A sum of squares for six Majorana fermions with seven couplings

The γᵢ are Hermitian, with γᵢγⱼ + γⱼγᵢ = 2δᵢⱼ, and act on 8 states, of both fermion parities. A string is a Hermitian product such as iγ₁γ₂, and squares to 1. Enclose the lowest eigenvalue E₀ of
  (a) H = −iγ₁γ₃ − γ₁γ₂γ₃γ₄ + 3γ₁γ₃γ₄γ₅ − 3γ₁γ₃γ₄γ₆ + 2γ₁γ₃γ₅γ₆ + 3γ₂γ₃γ₄γ₅ − 2γ₂γ₃γ₄γ₆
  (b) H = 3iγ₁γ₃ + γ₁γ₂γ₃γ₄ + 3γ₁γ₃γ₄γ₅ + 2γ₁γ₃γ₄γ₆ − 3γ₁γ₃γ₅γ₆ − 3γ₂γ₃γ₄γ₅ − γ₂γ₃γ₄γ₆

Bounds are rounded outwards (lower ones down, upper ones up). Unless stated otherwise, percentages come from the rounded numbers as printed.

(a) Giving each term its own lowest eigenvalue, E₀ ≥ −15. The aim is to write the energy as a constant plus squares A†A, whose means cannot be negative. Take
  A₁ = 6γ₁γ₃γ₄γ₅ + 4γ₁γ₂ + 3iγ₄γ₅ + 2γ₁γ₂γ₄γ₆ − γ₁γ₂γ₅γ₆
    A₁†A₁ = 66 + 48γ₂γ₃γ₄γ₅ − 36iγ₁γ₃ − 24γ₂γ₃γ₅γ₆ − 12γ₂γ₃γ₄γ₆
  A₂ = 2γ₄ + 2γ₅ − 4γ₆ − 3γ₁γ₃γ₄ − γ₂γ₃γ₄ + 3γ₁γ₃γ₅ + γ₂γ₃γ₅
    A₂†A₂ = 44 + 24γ₁γ₃γ₄γ₅ + 8γ₂γ₃γ₄γ₅ − 24γ₁γ₃γ₄γ₆ − 8γ₂γ₃γ₄γ₆ + 24γ₁γ₃γ₅γ₆ + 8γ₂γ₃γ₅γ₆
  A₃ = 2γ₃ − 2γ₁γ₂γ₃ + γ₁γ₃γ₅ − 2γ₂γ₄γ₅ − γ₁γ₃γ₆ + 2γ₂γ₄γ₆
    A₃†A₃ = 18 + 8γ₂γ₃γ₄γ₅ − 8γ₂γ₃γ₄γ₆ + 8γ₁γ₃γ₄γ₅ − 8γ₁γ₃γ₄γ₆ − 8γ₁γ₂γ₃γ₄
Let W = 2A₁†A₁ + 6A₂†A₂ + 9A₃†A₃, and compare it with the energy term by term:
operator | coefficient in W | in 72H
iγ₁γ₃ | 2·(−36) = −72 | −72
γ₁γ₂γ₃γ₄ | 9·(−8) = −72 | −72
γ₁γ₃γ₄γ₅ | 6·24 + 9·8 = 216 | 216
γ₁γ₃γ₄γ₆ | 6·(−24) + 9·(−8) = −216 | −216
γ₁γ₃γ₅γ₆ | 6·24 = 144 | 144
γ₂γ₃γ₄γ₅ | 2·48 + 6·8 + 9·8 = 216 | 216
γ₂γ₃γ₄γ₆ | 2·(−12) + 6·(−8) + 9·(−8) = −144 | −144
γ₂γ₃γ₅γ₆ | 2·(−24) + 6·8 = 0 | 0
1 | 2·66 + 6·44 + 9·18 = 558 | 0
So 72H = W − 558. As ⟨W⟩ ≥ 0, E₀ ≥ −31/4 = −7.75.

For an upper bound, start from the uniform mixture with iγ₁γ₃ = 1, iγ₄γ₆ = −1. With c = cos θ and s = sin θ, U = exp(iθG/2) has U†PU = cP + i·sPG if P anticommutes with G. Apply U in turn for
  G = γ₁γ₂γ₄γ₅, c₁ = 3/5, s₁ = −4/5
  G = iγ₄γ₅, c₂ = 4/5, s₂ = −3/5
  G = γ₁γ₂γ₄γ₆, c₃ = 12/13, s₃ = 5/13
  G = iγ₁γ₂, c₄ = 24/25, s₄ = −7/25
Only products of the fixed strings have nonzero means in the starting state, so ⟨iγ₁γ₃⟩ = c₁c₃c₄ − c₂s₃s₄ = 1004/1625, ⟨γ₁γ₂γ₃γ₄⟩ = 0, ⟨γ₁γ₃γ₄γ₅⟩ = −s₁s₄ = −28/125, ⟨γ₁γ₃γ₄γ₆⟩ = c₂c₃c₄ − c₁s₃s₄ = 1257/1625, ⟨γ₁γ₃γ₅γ₆⟩ = s₂c₄ = −72/125, ⟨γ₂γ₃γ₄γ₅⟩ = s₁c₄ = −96/125, ⟨γ₂γ₃γ₄γ₆⟩ = c₁s₃c₄ + c₂c₃s₄ = 24/1625. This gives ⟨H⟩ = −1004/1625 + 3·(−28/125) − 3·(1257/1625) + 2·(−72/125) + 3·(−96/125) − 2·(24/1625) = −7.096.

Hence −7.75 ≤ E₀ ≤ −7.096, a gap of 9.2% of the trial energy's depth below the spectrum's mean (at 0). Numerically (uncertified) E₀ ≈ −7.6673, so the upper bound has 87% of the slack. Of the unrounded lower bound's slack in the ground state, in shares rounded to add up, the squares in turn hold 26%, 24%, 50%.

(b) Term by term, E₀ ≥ −16. Take
  A₁ = γ₁γ₂γ₃γ₄ + 8γ₁γ₃γ₄γ₅ + 2γ₁γ₃γ₅γ₆ − 4γ₁γ₂ − 5iγ₄γ₅ − γ₁γ₂γ₅γ₆
    A₁†A₁ = 111 + 4γ₂γ₄γ₅γ₆ + 2γ₃γ₄γ₅γ₆ − 64γ₂γ₃γ₄γ₅ + 80iγ₁γ₃ − 16γ₂γ₃γ₄γ₆ − 16γ₂γ₃γ₅γ₆
  A₂ = 5γ₃ − γ₁γ₂γ₃ + γ₁γ₂γ₄ − 3γ₁γ₄γ₅ − 2γ₁γ₄γ₆ + 3γ₁γ₅γ₆
    A₂†A₂ = 49 + 10γ₁γ₂γ₃γ₄ + 30γ₁γ₃γ₄γ₅ + 20γ₁γ₃γ₄γ₆ − 30γ₁γ₃γ₅γ₆ − 6γ₂γ₃γ₄γ₅ − 4γ₂γ₃γ₄γ₆ + 6γ₂γ₃γ₅γ₆ − 6γ₂γ₄γ₅γ₆
Let W = 3A₁†A₁ + 8A₂†A₂:
operator | in W | in 80H
iγ₁γ₃ | 3·80 = 240 | 240
γ₁γ₂γ₃γ₄ | 8·10 = 80 | 80
γ₁γ₃γ₄γ₅ | 8·30 = 240 | 240
γ₁γ₃γ₄γ₆ | 8·20 = 160 | 160
γ₁γ₃γ₅γ₆ | 8·(−30) = −240 | −240
γ₂γ₃γ₄γ₅ | 3·(−64) + 8·(−6) = −240 | −240
γ₂γ₃γ₄γ₆ | 3·(−16) + 8·(−4) = −80 | −80
γ₂γ₄γ₅γ₆ | 3·4 + 8·(−6) = −36 | 0
γ₃γ₄γ₅γ₆ | 3·2 = 6 | 0
γ₂γ₃γ₅γ₆ | 3·(−16) + 8·6 = 0 | 0
1 | 3·111 + 8·49 = 725 | 0
So 80H = W − 725 + 36γ₂γ₄γ₅γ₆ − 6γ₃γ₄γ₅γ₆. As ⟨W⟩ ≥ 0 and no string's mean exceeds 1 in size, E₀ ≥ (−725 − 36 − 6)/80 = −9.5875.

For an upper bound, start from the state with iγ₁γ₃ = −1, iγ₂γ₄ = iγ₅γ₆ = 1. Apply U in turn for
  G = iγ₂γ₅, c₁ = 4/5, s₁ = 3/5
  G = γ₁γ₂γ₄γ₅, c₂ = 15/17, s₂ = −8/17
  G = iγ₄γ₅, c₃ = 15/17, s₃ = 8/17
Then ⟨iγ₁γ₃⟩ = −c₂ = −15/17, ⟨γ₁γ₂γ₃γ₄⟩ = −c₁c₂c₃ = −180/289, ⟨γ₁γ₃γ₄γ₅⟩ = −s₁c₂ = −9/17, ⟨γ₁γ₃γ₄γ₆⟩ = −c₁s₃ = −32/85, ⟨γ₁γ₃γ₅γ₆⟩ = c₁c₃ = 12/17, ⟨γ₂γ₃γ₄γ₅⟩ = −s₂ = 8/17, ⟨γ₂γ₃γ₄γ₆⟩ = 0. This gives ⟨H⟩ = 3·(−15/17) − 180/289 + 3·(−9/17) + 2·(−32/85) − 3·(12/17) − 3·(8/17) ≤ −9.1404.

Hence −9.5875 ≤ E₀ ≤ −9.1404, a gap of 4.9% of the trial energy's depth below the spectrum's mean (at 0). Numerically E₀ ≈ −9.2683, so the lower bound has 71% of the slack. The squares hold 44%, 10%, and the leftover terms 46%.